A particle in a polyiamond of 45 triangles

·· ·· ▲A ▼B ▲C ·· ▲D ▼E ▲F ·· ▲G ··
▼H ▲I ▼J ▲K ▼L ▲M ▼N ▲O ▼P ▲Q ▼R ··
▲S ▼T ▲U ▼V ▲W ▼X ▲Y ▼Z ▲a ▼b ▲c ▼d
▼e ▲f ▼g ▲h ▼i ▲j ▼k ▲l ▼m ▲n ·· ··
·· ·· ·· ·· ·· ▼o ▲p ▼q ▲r ▼s ·· ··

These equilateral triangles of side 1 are joined along their common edges. Bound the lowest eigenvalue λ₁ of the continuum −∇² with hard walls. How fast do the bounds converge?

Bounds are rounded outwards (lower ones down, upper ones up), and the tabulated levels μ are rounded down. Gaps and errors come from the printed numbers.

The area is 45√3/4, so Faber–Krahn gives λ₁ ≥ 0.9324. Along the three lattice directions, chord lengths ℓ are at most (5, 5, 5) in l; (6, 5, 4) in J, K, L, M, V, W, X, Y and a; (5, 5, 4) in i, j, k and m. Each chord costs at least π²/ℓ², |∇ψ|² is 2/3 of the three squared derivatives' sum, and no triangle, listed or not, has a smaller Σ1/ℓ² than the first, so λ₁ ≥ (2π²/3)(1/25 + 1/25 + 1/25) ≥ 0.7895.

Crouzeix–Raviart functions are linear on each triangle and match only at edge midpoints. Their lowest level μ obeys μu = 16u − 4s, where s sums u over the other edges of an edge's two triangles. By Collatz–Wielandt, the largest s/u for any positive u on the 56 inner edges bounds μ from below:

edge | u | s | s/u ≤
AB | 11 | 26 + 14 = 40 | 3.637
AJ | 26 | 11 + 34 + 51 = 96 | 3.693
BC | 14 | 11 + 39 = 50 | 3.572
CL | 39 | 14 + 61 + 70 = 145 | 3.718
DE | 15 | 42 + 13 = 55 | 3.667
DN | 42 | 15 + 72 + 67 = 154 | 3.667
EF | 13 | 15 + 30 = 45 | 3.462
FP | 30 | 13 + 58 + 41 = 112 | 3.734
GR | 7 | 24 | 3.429
HI | 18 | 34 + 32 = 66 | 3.667
IJ | 34 | 26 + 18 + 32 + 51 = 127 | 3.736
IT | 32 | 18 + 34 + 23 + 44 = 119 | 3.719
JK | 51 | 26 + 34 + 61 + 68 = 189 | 3.706
KL | 61 | 39 + 51 + 68 + 70 = 228 | 3.738
KV | 68 | 51 + 61 + 63 + 79 = 254 | 3.736
LM | 70 | 39 + 61 + 72 + 88 = 260 | 3.715
MN | 72 | 42 + 70 + 88 + 67 = 267 | 3.709
MX | 88 | 70 + 72 + 90 + 95 = 327 | 3.716
NO | 67 | 42 + 72 + 58 + 78 = 250 | 3.732
OP | 58 | 30 + 67 + 78 + 41 = 216 | 3.725
OZ | 78 | 67 + 58 + 90 + 76 = 291 | 3.731
PQ | 41 | 30 + 58 + 24 + 40 = 152 | 3.708
QR | 24 | 7 + 41 + 40 = 88 | 3.667
Qb | 40 | 41 + 24 + 55 + 28 = 148 | 3.700
ST | 23 | 32 + 9 + 44 = 85 | 3.696
Se | 9 | 23 + 9 = 32 | 3.556
TU | 44 | 32 + 23 + 63 + 43 = 161 | 3.660
UV | 63 | 68 + 44 + 43 + 79 = 234 | 3.715
Ug | 43 | 44 + 63 + 22 + 30 = 159 | 3.698
VW | 79 | 68 + 63 + 90 + 74 = 295 | 3.735
WX | 90 | 88 + 79 + 74 + 95 = 336 | 3.734
Wi | 74 | 79 + 90 + 45 + 62 = 276 | 3.730
XY | 95 | 88 + 90 + 90 + 87 = 355 | 3.737
YZ | 90 | 78 + 95 + 87 + 76 = 336 | 3.734
Yk | 87 | 95 + 90 + 70 + 70 = 325 | 3.736
Za | 76 | 78 + 90 + 55 + 60 = 283 | 3.724
ab | 55 | 40 + 76 + 60 + 28 = 204 | 3.710
am | 60 | 76 + 55 + 57 + 35 = 223 | 3.717
bc | 28 | 40 + 55 + 8 = 103 | 3.679
cd | 8 | 28 | 3.500
ef | 9 | 9 + 22 = 31 | 3.445
fg | 22 | 43 + 9 + 30 = 82 | 3.728
gh | 30 | 43 + 22 + 45 = 110 | 3.667
hi | 45 | 74 + 30 + 62 = 166 | 3.689
ij | 62 | 74 + 45 + 70 + 40 = 229 | 3.694
jk | 70 | 87 + 62 + 40 + 70 = 259 | 3.700
jo | 40 | 62 + 70 + 17 = 149 | 3.725
kl | 70 | 87 + 70 + 57 + 46 = 260 | 3.715
lm | 57 | 60 + 70 + 46 + 35 = 211 | 3.702
lq | 46 | 70 + 57 + 23 + 21 = 171 | 3.718
mn | 35 | 60 + 57 + 12 = 129 | 3.686
ns | 12 | 35 + 9 = 44 | 3.667
op | 17 | 40 + 23 = 63 | 3.706
pq | 23 | 46 + 17 + 21 = 84 | 3.653
qr | 21 | 46 + 23 + 9 = 78 | 3.715
rs | 9 | 12 + 21 = 33 | 3.667

So μ ≥ 16 − 4×228/61 = 64/61, from KL. Liu's bound 1/λ₁ ≤ 1/μ + (0.1893h)² allows for what such functions miss on triangles of side h. With h = 1 it gives λ₁ ≥ 1.011. From above, take a continuous piecewise linear ψ with these values on the lattice with h = 1/2, where dots lie on the wall:

             ·   ·   ·       ·   ·   ·       ·
           ·   3   3   ·   ·   3   3   ·   ·   ·
 ·   ·   ·   5   7   6   ·   6   7   5   ·   0   ·
   ·   2   6  10  12  12  12  12  10   6   2   ·
     ·   6  11  15  17  18  17  15  11   5   ·   ·   ·
   ·   4   9  13  17  19  20  18  14   8   2   0   ·
 ·   2   6   9  13  16  18  19  16  10   ·   ·   ·
   ·   2   4   6   9  12  15  15  11   6   ·
     ·   ·   ·   ·   ·   7  10   9   6   3   ·
                       ·   4   5   4   2   ·
                         ·   ·   ·   ·   ·

With Σψ² = 7482 and Σψψ′ = 20522 over neighbouring pairs, λ₁ ≤ 32(22446 − 20522)/(22446 + 20522) ≤ 1.433. On finer meshes, the same two methods give:

h | edges | μ | lower | upper | gap/upper | time
1/2 | 247 | 1.2397 | 1.2260 | 1.4222 | 14% | 20 ms
1/4 | 1034 | 1.28662 | 1.28292 | 1.35666 | 5.4% | 30 ms
1/8 | 4228 | 1.305714 | 1.30476 | 1.33363 | 2.2% | 0.1 s
1/16 | 17096 | 1.31351 | 1.31326 | 1.32493 | 0.88% | 1.4 s (also bounding λ₂ to λ₅)

Given λ₂ ≥ 2.42 from the last mesh, Lehmann–Goerisch with 3901 quartic functions narrows this to 1.319036 ≤ λ₁ ≤ 1.319095.

Against λ₁ ≈ 1.31907, halving h divides the lower bound's error by 2.57, 2.53 and 2.46 in turn, and the upper bound's by 2.74, 2.58 and 2.48. The widest corners are 300°, where ψ grows as r^(3/5), so the factor should tend to 2^(6/5) = 2.30 rather than 4.